Proving the ground-state spin of a seven-site cluster with 11 bonds as the repulsion varies

The seven sites have one orbital each, and the 11 bonds are 1–2–…–7, 1–4, 1–5, 2–5, 3–5 and 5–7. The Hamiltonian is H = −t Σ hᵢⱼ + U Σ nᵢ↑nᵢ↓ + V Σ (nᵢ − 1)(nⱼ − 1), where hᵢⱼ = Σσ (c†ᵢσ cⱼσ + h.c.) hops along a bond. Here t = 1 and V = 3 on the bonds, so energies are in units of t.

E(S) is the finite model's lowest energy with five electrons and total spin S. Which spin is lowest at each point of 12 ≤ U ≤ 24?

Lower bounds are rounded down (after a tiny safety margin that can shift even round values), intervals where the spin is proved are rounded inwards, and those that contain a crossing outwards. Percentages come from the printed intervals.

The one-electron levels are −3.489, −1.289, 0 (twice), 1, 1.778 and 2, so five free electrons leave an open shell, with one in the two orbitals at 0. Values on a grid prove nothing in between, but each E is a minimum of functions linear in U, and so is concave. It therefore lies above the chord through any two lower bounds, between their points, and below the straight line ⟨H(U)⟩ of any one trial state, whose slope is that state's number of doubly occupied sites. The lower bounds below come from verified Cholesky factorizations (the numbers of multiplets are 490 for S = 1/2 and 224 for S = 3/2; 0.4 s in all), and the lines from the lowest state at each point, rounded upwards.

U | E(1/2) ≥ | line above E(1/2) | E(3/2) ≥ | line above E(3/2) | other spins ≥
12 | −5.3179 | −7.8685 + 0.2126U | −5.0387 | −6.5056 + 0.1223U | −3.0001
16 | −4.7200 | −6.3881 + 0.1043U | −4.6702 | −5.7736 + 0.069U | −3.0001
18 | −4.5393 | −5.9481 + 0.0783U | −4.5480 | −5.5218 + 0.0542U | −3.0001
20 | −4.4013 | −5.6181 + 0.0609U | −4.4510 | −5.32 + 0.0435U | −3.0001
24 | −4.2045 | −5.1585 + 0.0398U | −4.3074 | −5.019 + 0.0297U | −3.0001

The lines above E(3/2) from U = 20 and 24 meet at U ≈ 21.8116, at a height of −4.3712. The nearest rival chord, under E(1/2), is at −4.3122 there and clears both ends too, so S = 3/2 on that whole interval. Between U = 16 and 18, the chord under E(3/2) minus the line −6.3881 + 0.1043U above E(1/2) goes from 0.0491 to −0.0373, which gives S = 1/2 from 16 up to 17.136. Between U = 18 and 16, the chord under E(1/2) minus the line −5.5218 + 0.0542U above E(3/2) goes from 0.0069 to −0.0654, which gives S = 3/2 from 18 down to 17.81. The points were chosen one at a time, each near the middle of a long stretch that was still open. Using every interval's chords and the lines from its two ends, they decide this much:

point added | proved | share of the range left open
12 and 24 | S = 1/2 on (12, 13.83); S = 3/2 on (22.39, 24) | 71%
20 | S = 1/2 on (12, 14); S = 3/2 on (19.32, 24) | 44%
16 | S = 1/2 on (12, 16.99); S = 3/2 on (18.66, 24) | 14%
18 | S = 1/2 on (12, 17.45); S = 3/2 on (17.81, 24) | 3.0%

The doublet and the quartet cross somewhere in 17.45 ≤ U ≤ 17.81. At U = 18 their lines' slopes are 0.0783 and 0.0542, so raising U favours the quartet.